H in an anisotropic trap, m = 2, odd in z: a lower bound from the local energy, built term by term

An electron moves at distance r from a charge 1 fixed at the origin, and at distance ρ from the z axis. A harmonic trap centred on the origin has frequency 0.025 along z and 0.08 across. E is the lowest level with angular momentum 2 about the z axis that is odd in z. In atomic units
  H = −∇²/2 + V, with V = −1/r + 2ρ²/625 + z²/3200.
A large variational calculation gives E ≈ 0.148456 (computed). The task is to prove a lower bound without a basis set.

The configurations are 0 ≤ ρ ≤ r, and V = −1/r + r²/3200 + 231ρ²/80000. The lowest state is unique and has no nodes beyond those that its symmetry forces, so it is χ times a function of r and ρ, where χ = (x + iy)²z. As ∇²χ = 0, ∇²(χf) = χΔf, where Δf = ∇²f + 2∇χ·∇f/χ. Then
  |∇r|² = 1, |∇ρ|² = 1, ∇r·∇ρ = ρ/r, Δr = 8/r, Δρ = 5/ρ.

The local energy of φ = χ exp(−S) is
  W = Hφ/φ = V + ΔS/2 − |∇S|²/2.
For any state ψ of this form, integration by parts gives ⟨ψ|H − W|ψ⟩ = ∫|∇ψ − ψ∇φ/φ|²/2 ≥ 0, so E ≥ inf W (Barta's inequality). Here S must be finite inside the region. It may have cusps, but no kink across a surface, which would add a delta function to W. W is concave in the coefficients of S, so optimizing them is a convex problem with one constraint for each configuration, and only a few constraints are active. Adding a multiple of f to S changes W at the rate Δf/2 − ∇S·∇f. It can raise the best bound by at most its coefficient times the sum of these rates, weighted by the active constraints' Lagrange multipliers. Limits are for ε → 0⁺. Where W diverges, the constraint is that its leading coefficient is not negative, and the rates are those of that coefficient. The rates use the printed coefficients. Multipliers and optimized values are only computed. The multipliers add up to 1, apart from those where W diverges, and negligible ones are left out. “Proved” means that W ≥ the bound, with its denominators cleared, was verified rigorously for all configurations by Bernstein subdivision. Proved bounds are rounded down, and the gaps and their percentages come from the bounds and E as printed.

Start with S = αr, for which
  W = (4α − 1)/r − α²/2 + r²/3200 + 231ρ²/80000.
With α = 0.4, E ≥ 0.011 is proved, which leaves a gap of 0.14 to the computed E.
At the optimum, the active constraint is:
  (1) r = 10, ρ = 0 (along the axis): W = −α²/2 + 2α/5 − 11/160, multiplier 1
Constraint (1) lies on ρ = 0, where
  W = (4α − 1)/r − α²/2 + r²/3200.

Each new term comes from a scan of simple ones, with constants sized from the variational wave function. Every candidate in turn is added, with all the coefficients roughly optimized, and one is picked by how much of the gap it closes, with a penalty for a long Δf. The other candidates shown are sampled afterwards, favouring those that gain, but leaving out any that beat it or nearly tie. Pairs of the candidates shown are tried too, though some may be skipped. A pair is kept only if it looks clearly better than those tried that include the term picked and have no tiny coefficient. The search also tries dropping a term that it added earlier, or changing any constant in it. These tries are reported only when they are adopted.

Round 1. About 80 candidates are tried for a term βf, including these:
  f = ρ²/r, Δf = 12/r − 10ρ²/r³.
  f = ρ²/(r(20 + r)), Δf = 12/(r(20 + r)) − 10ρ²/(r³(20 + r)) − 10ρ²/(r²(20 + r)²) + 2ρ²/(r(20 + r)³).
  f = r², Δf = 18.
  f = ρ⁴/(20 + r)², Δf = 32ρ²/(20 + r)² − 32ρ⁴/(r(20 + r)³) + 6ρ⁴/(20 + r)⁴.
  f = ρ⁶/r⁵, Δf = 60ρ⁴/r⁵ − 70ρ⁶/r⁷.
  f = rρ²/(3 + r), Δf = 12r/(3 + r) + 12ρ²/(r(3 + r)) − 14ρ²/(3 + r)² + 2rρ²/(3 + r)³.
  f = ρ², Δf = 12.
With all the coefficients optimized again:
  f | rate at (1) | best β | bound
  ρ²/r | 0.6 | 0.16 | 0.085
  ρ²/(r(20 + r)) | 0.02 | 4.1 | 0.070
  r² | 1 | 0.0080 | 0.019
  ρ⁴/(20 + r)² | 0 | no gain (meaning under about 1% of what is left to gain)
  ρ⁶/r⁵ | 0 | no gain
  rρ²/(3 + r) | 4.6 | 0.029 | 0.137
  ρ² | 6 | 0.020 | 0.130
Keep rρ²/(3 + r), so that S = αr + βrρ²/(3 + r).
With β = 0.029 and α = 0.37, E ≥ 0.1365 is proved, which leaves a gap of 0.012.
At the optimum, the active constraints are:
  (1) r = 7.15, ρ = 7.15 (perpendicular to the axis): multiplier 0.6
  (2) r = 7, ρ = 0 (along the axis): W = −α²/2 + 4α/7 + 21β/5 − 2857/22400, multiplier 0.4
Constraint (1) lies on r = ρ, where
  W = (4α − 1)/ρ + 2ρ²/625 + 12βρ/(3 + ρ) − 7βρ²/(3 + ρ)² + βρ³/(3 + ρ)³ − (α + 3βρ²/(3 + ρ) − βρ³/(3 + ρ)²)²/2.

Round 2. About 80 candidates are tried for a term γf, including these:
  f = ρ²/(200 + r²), Δf = 12/(200 + r²) − 26ρ²/(200 + r²)² + 8r²ρ²/(200 + r²)³.
  f = r².
  f = ρ⁴/(3 + r)³, Δf = 32ρ²/(3 + r)³ − 48ρ⁴/(r(3 + r)⁴) + 12ρ⁴/(3 + r)⁵.
  f = ρ³/r, Δf = 21ρ/r − 12ρ³/r³.
  f = ρ⁴/(10 + r)³, Δf = 32ρ²/(10 + r)³ − 48ρ⁴/(r(10 + r)⁴) + 12ρ⁴/(10 + r)⁵.
With all the coefficients optimized again:
  f | rates at (1), (2) | weighted sum | best γ | bound
  ρ²/(200 + r²) | −0.018, 0.024 | −0.0012 | no gain
  r² | −1.1, 3.8 | 0.86 | 0.0087 | 0.1423
  ρ⁴/(3 + r)³ | −0.36, 0 | −0.22 | −0.058 | 0.1401
  ρ³/r | −5.6, 0 | −3.4 | −0.0064 | 0.1407
  ρ⁴/(10 + r)³ | −0.069, 0 | −0.041 | −0.063 | 0.1394
Keep r², so that S = αr + βrρ²/(3 + r) + γr².
With γ = 0.008, β = 0.027 and α = 0.286, E ≥ 0.142 is proved, which leaves a gap of 0.0065.
At the optimum, the active constraints are:
  (1) r = 6.6, ρ = 0 (along the axis): multiplier 0.71
  (2) r = 10, ρ = 10 (perpendicular to the axis): multiplier 0.29

Round 3. About 70 candidates are tried for a term δf, including these:
  f = ρ²/(2 + ρ), Δf = 12/(2 + ρ) − 9ρ/(2 + ρ)² + 2ρ²/(2 + ρ)³.
  f = (r² − ρ²)²/r², Δf = −6 + 32ρ²/r² − 26ρ⁴/r⁴.
  f = ln(100 + r² − ρ²), Δf = 6/(100 + r² − ρ²) − 4r²/(100 + r² − ρ²)² + 4ρ²/(100 + r² − ρ²)².
  f = ρ²/(20 + ρ), Δf = 12/(20 + ρ) − 9ρ/(20 + ρ)² + 2ρ²/(20 + ρ)³.
With all the coefficients optimized again:
  f | rates at (1), (2) | weighted sum | best δ | bound
  ρ²/(2 + ρ) | 3, −0.64 | 1.9 | 0.019 | 0.1470
  (r² − ρ²)²/r² | −8.2, 0 | −5.8 | −0.00089 | 0.1463
  ln(100 + r² − ρ²) | −0.019, 0.03 | −0.0048 | −0.14 | 0.1426
  ρ²/(20 + ρ) | 0.3, −0.35 | 0.11 | 0.10 | 0.1466
Keep ρ²/(2 + ρ), so that S = αr + βrρ²/(3 + r) + γr² + δρ²/(2 + ρ).
With δ = 0.02, γ = 0.0096, β = 0.02517 and α = 0.2535, E ≥ 0.14701 is proved, which leaves a gap of 0.0014.
At the optimum, the active constraints are:
  (1) r = 7.81, ρ = 4.94 (at 39° to the axis): multiplier 0.76
  (2) r = 7.9, ρ = 7.9 (perpendicular to the axis): multiplier 0.21
  (3) r = 1.3, ρ = 0.7 (at 33° to the axis): multiplier 0.03

Round 4. About 70 candidates are tried for a term ηf, including these:
  f = ρ⁴/(3 + r)², Δf = 32ρ²/(3 + r)² − 32ρ⁴/(r(3 + r)³) + 6ρ⁴/(3 + r)⁴.
  f = r²/(50 + r²), Δf = 500(90 + r²)/(50 + r²)³.
  f = ρ³/r.
  f = r²/(20 + r²), Δf = 200(36 + r²)/(20 + r²)³.
  f = ρ²/(30 + ρ²), Δf = 120(90 + ρ²)/(30 + ρ²)³.
With all the coefficients optimized again:
  f | rates at (1), (2), (3) | weighted sum | best η | bound
  ρ⁴/(3 + r)² | 1.1, −4.8, 0.38 | −0.16 | −0.00023 | 0.14705
  r²/(50 + r²) | −0.0069, −0.020, 0.15 | −0.0049 | −0.22 | 0.14748
  ρ³/r | 1.86, −7.39, 4.58 | −0.0009 | no gain
  r²/(20 + r²) | −0.00767, −0.0174, 0.337 | 0.00063 | no gain
  ρ²/(30 + ρ²) | −0.0038, −0.030, 0.18 | −0.0038 | −0.11 | 0.14734
Keep r²/(50 + r²), so that S = αr + βrρ²/(3 + r) + γr² + δρ²/(2 + ρ) + ηr²/(50 + r²).
With η = −0.2, δ = 0.024, γ = 0.0093, β = 0.02487 and α = 0.2703, E ≥ 0.14746 is proved, which leaves a gap of 0.0010.
At the optimum, the active constraints are:
  (1) r = 8.49, ρ = 5.54 (at 41° to the axis): multiplier 0.67
  (2) r = 3.8, ρ = 2.6 (at 43° to the axis): multiplier 0.17
  (3) r = 7.8, ρ = 7.8 (perpendicular to the axis): multiplier 0.16

Round 5. About 70 candidates are tried for a term ζf, including these:
  f = rρ²/(50 + r²), Δf = 12r/(50 + r²) + 12ρ²/(r(50 + r²)) − 30rρ²/(50 + r²)² + 8r³ρ²/(50 + r²)³.
  f = ρ³/(20 + r), Δf = 21ρ/(20 + r) − 14ρ³/(r(20 + r)²) + 2ρ³/(20 + r)³.
  f = ρ³/r.
  f = (r² − ρ²)/(20 + r²), Δf = 6/(20 + r²) − 26r²/(20 + r²)² + 26ρ²/(20 + r²)² + 8r⁴/(20 + r²)³ − 8r²ρ²/(20 + r²)³.
  f = ρ²/(3 + r), Δf = 12/(3 + r) − 12ρ²/(r(3 + r)²) + 2ρ²/(3 + r)³.
  f = rρ²/(20 + r²), Δf = 12r/(20 + r²) + 12ρ²/(r(20 + r²)) − 30rρ²/(20 + r²)² + 8r³ρ²/(20 + r²)³.
With all the coefficients optimized again:
  f | rates at (1), (2), (3) | weighted sum | best ζ | bound
  rρ²/(50 + r²) | 0.0080, 0.31, −0.43 | −0.011 | −0.023 | 0.14765
  ρ³/(20 + r) | 0.35, 0.83, −2.0 | 0.056 | 0.00047 | 0.14750
  ρ³/r | 1.03, 4.04, −7.12 | 0.24 | no gain
  (r² − ρ²)/(20 + r²) | −0.013, −0.0059, 0.037 | −0.0038 | −0.014 | 0.14751
  ρ²/(3 + r) | 0.022, 0.49, −0.48 | 0.021 | 0.0024 | 0.14751
  rρ²/(20 + r²) | 0.013, 0.49, −0.55 | 0.0040 | no gain
Keep rρ²/(50 + r²), so that S = αr + βrρ²/(3 + r) + γr² + δρ²/(2 + ρ) + ηr²/(50 + r²) + ζrρ²/(50 + r²).
With ζ = −0.02, η = −0.08, δ = 0.027, γ = 0.0096, β = 0.02653 and α = 0.2563, E ≥ 0.14763 is proved, which leaves a gap of 0.00083.
At the optimum, the active constraints are:
  (1) r = 8.15, ρ = 5.46 (at 42° to the axis): multiplier 0.76
  (2) r = 3.8, ρ = 2.8 (at 47° to the axis): multiplier 0.16
  (3) r = 9.6, ρ = 9.6 (perpendicular to the axis): multiplier 0.08

Round 6. Try other constants in the term ρ²/(2 + ρ), written as ρ²/(k + ρ):
  k = 0.3: 0.14759
  k = 1: 0.14761
  k = 5: 0.14773
  k = 10: 0.14783
Keep k = 10, so that S = αr + βrρ²/(3 + r) + γr² + δρ²/(10 + ρ) + ηr²/(50 + r²) + ζrρ²/(50 + r²).
With ζ = −0.045, η = −0.06, δ = 0.075, γ = 0.0092, β = 0.02666 and α = 0.26, E ≥ 0.14781 is proved, which leaves a gap of 0.00065.
At the optimum, the active constraints are:
  (1) r = 8.5, ρ = 5.9 (at 44° to the axis): multiplier 0.692
  (2) r = 4.7, ρ = 3.4 (at 46° to the axis): multiplier 0.25
  (3) r = 10, ρ = 10 (perpendicular to the axis): multiplier 0.05
  (4) r = 2, ρ = 0.8 (at 24° to the axis): multiplier 0.008

Round 7. About 60 candidates are tried for a term κf, including these:
  f = ρ²/(30 + ρ²).
  f = rρ²/(200 + r²), Δf = 12r/(200 + r²) + 12ρ²/(r(200 + r²)) − 30rρ²/(200 + r²)² + 8r³ρ²/(200 + r²)³.
  f = (r² − ρ²)²/r².
  f = ρ²/r.
With all the coefficients optimized again:
  f | rates at (1), (2), (3), (4) | weighted sum | best κ | bound
  ρ²/(30 + ρ²) | −0.018, 0.040, −0.027, 0.18 | −0.0024 | −0.15 | 0.14793
  rρ²/(200 + r²) | −0.0146, 0.104, −0.456, 0.0646 | −0.0064 | −0.069 | 0.14804
  (r² − ρ²)²/r² | 0.46, 1.2, 0, −1.6 | 0.61 | 0.00034 | 0.14795
  ρ²/r | −0.042, 0.40, −0.81, 2.5 | 0.050 | 0.0064 | 0.14809
Keep ρ²/r, so that S = αr + βrρ²/(3 + r) + γr² + δρ²/(10 + ρ) + ηr²/(50 + r²) + ζrρ²/(50 + r²) + κρ²/r.
With κ = 0.006, ζ = −0.036, η = −0.03, δ = 0.05, γ = 0.0097, β = 0.02638 and α = 0.2547, E ≥ 0.14806 is proved, which leaves a gap of 0.00040.

In all, S = 0.2547r + 0.02638rρ²/(3 + r) + 0.0097r² + 0.05ρ²/(10 + ρ) − 0.03r²/(50 + r²) − 0.036rρ²/(50 + r²) + 0.006ρ²/r
gives E ≥ 0.14806. The gap is 0.29% of the first one. Optimized, all the terms give 0.14809, and leaving out one that was added earlier would give:
  without rρ²/(3 + r): 0.1416
  without r²: 0.14662
  without ρ²/(10 + ρ): 0.1463
  without r²/(50 + r²): 0.14806
  without rρ²/(50 + r²): 0.14733